Spin-3/2 Ising model on the strained kagome lattice, with J₁, J₂ and D

The infinite strained kagome lattice has sites (1,−1), (1,1) of type A and (2,0) of type B, repeated with periods (4,0) and (2,2), with metric R² = x² + 4y². Each site has a doubled spin S = ±1 or ±3, and H = Σ J SᵢSⱼ + Σ D Sᵢ², counting each pair once, with couplings labelled by symmetry class.

class | R² | example | pairs per site
1 | 4 | (−1,1) to (1,1), A–A | 2/3
2 | 5 | (1,1) to (2,0), A–B | 4/3

Bound the ground-state energy per site, E₀, for (J₁, J₂, D) = (8, 9, 1), (20, −20, 9) and (−10, −1, 2).

With spatial averages Q = ⟨S²⟩ and C = ⟨SᵢSⱼ⟩, the energy per site is E = (2/3)J₁C₁ + (4/3)J₂C₂ + (2/3)DQ_A + (1/3)DQ_B. An inequality that holds in every state of a small cluster can be averaged over all the cluster's symmetry images. That makes it a linear constraint on these moments in any configuration, periodic or not. Below, a, b, c, … are the values on a cluster's sites, in order, and brackets give the classes of their pairs. Each step adds a constraint that the last optimum violates, and minimizes E again. The steps were picked from a wider search, with the final certificate known.

For (8, 9, 1), E = (2/3)Q_A + (1/3)Q_B + (16/3)C₁ + 12C₂. Term by term, E ≥ −155 at the moments (Q_A, Q_B, C₁, C₂) = (1, 1, −9, −9).
On the pair a (2,0), b (1,1) [types BA; in class 2], L₁ = ⟨(a+b)²⟩ = Q_A + Q_B + 2C₂ ≥ 0. It was −16 at the last optimum; now linear programming gives E ≥ −147 at (9, 9, −9, −9).
On the triangle a (−1,1), b (1,1), c (0,2) [types AAB; ab in class 1; ac, bc in 2], ⟨(a+b+c)²⟩ = 2Q_A + Q_B + 2C₁ + 4C₂ ≥ 1, as the sum is odd, so L₂ = −1 + 2Q_A + Q_B + 2C₁ + 4C₂ ≥ 0. It was −28; now E ≥ −217/3 at (9, 9, 5, −9).
On the sites of L₂, (2a+2b+3c)² ≥ 1 gives L₃ = −1 + 8Q_A + 9Q_B + 8C₁ + 24C₂ ≥ 0. It was −24; now E ≥ −205/3 at (9, 9, −1, −6).
On the sites of L₂, ab + ac + bc ≥ −9 in all 4³ states, so L₄ = 9 + C₁ + 2C₂ ≥ 0. It was −4; now E ≥ −51 at (7, 9, 7, −8).
The certificate is E + 51 = (2/3)L₁ + (16/3)L₄ + (1/3)(9 − Q_B), in which no term is negative. From above, a search of periodic cells suggests S = −3 on type A and S = +3 on type B. Per cell SᵢSⱼ sums to 18 over 2 and −36 over 4 pairs, and the moments are (9, 9, 9, −9), so E₀ = −51.
Relative to the ordering energy (a uniformly random configuration’s energy minus this one’s), 5 + 51 = 56, the gap went 186%, 171%, 38%, 31%, 0, and dropping one constraint reopens it to 1.2% (L₁) or 31% (L₄).

For (20, −20, 9), E = 6Q_A + 3Q_B + (40/3)C₁ − (80/3)C₂. With L₁ to L₄, E ≥ −351 at (1, 1, −9, 9).
On the sites of L₁, L₅ = ⟨(b−a)²⟩ = Q_A + Q_B − 2C₂ ≥ 0. It was −16; now E ≥ −279 at (9, 9, −9, 9).
On the sites of L₂, (a+b−c)² ≥ 1 gives L₆ = −1 + 2Q_A + Q_B + 2C₁ − 4C₂ ≥ 0. It was −28; now E ≥ −277/3 at (9, 9, −9, 2).
On the sites of L₂, ab − ac − bc ≥ −9 in all 4³ states, so L₇ = 9 + C₁ − 2C₂ ≥ 0. It was −4; now E ≥ −63 at (5, 9, −9, 0).
The certificate is E + 63 = 3L₆ + (22/3)L₇. Take S = −3 at (1,1); S = +3 at (1,3); otherwise S = +1, with periods (4,0), (2,2) (3-site cell). Per cell SᵢSⱼ sums to −18 over 2 and 0 over 4 pairs, and the moments are (9, 1, −9, 0), so E₀ = −63.
Relative to the ordering energy, 45 + 63 = 108, the gap went 267%, 200%, 27%, 0, and dropping one constraint reopens it to 40% (L₆) or 27% (L₇). In this structure (0,2) and its periodic copies can each change at no cost, and no two share a term, so the residual entropy is at least (1/3) ln 2 per site.

For (−10, −1, 2), E = (4/3)Q_A + (2/3)Q_B − (20/3)C₁ − (4/3)C₂. With L₁ to L₇, E ≥ −178/3 at (1, 1, 9, 1).
On (−1,1), (1,1) [types AA; in class 1], ⟨(a−b)²⟩ = 2Q_A − 2C₁, so L₈ = Q_A − C₁ ≥ 0. It was −8; now E ≥ −54 at (9, 1, 9, 5).
The certificate is E + 54 = (2/3)L₅ + (2/3)L₈ + 6(9 − C₁). Take S = +3 everywhere. Per cell SᵢSⱼ sums to 18 over 2 and 36 over 4 pairs, and the moments are (9, 9, 9, 9), so E₀ = −54.
Relative to the ordering energy, 10 + 54 = 64, the gap went 8.3%, 0, and dropping one constraint reopens it to 8.3% (L₅) or 8.3% (L₈).

The searches whose results were kept took 0.2 s.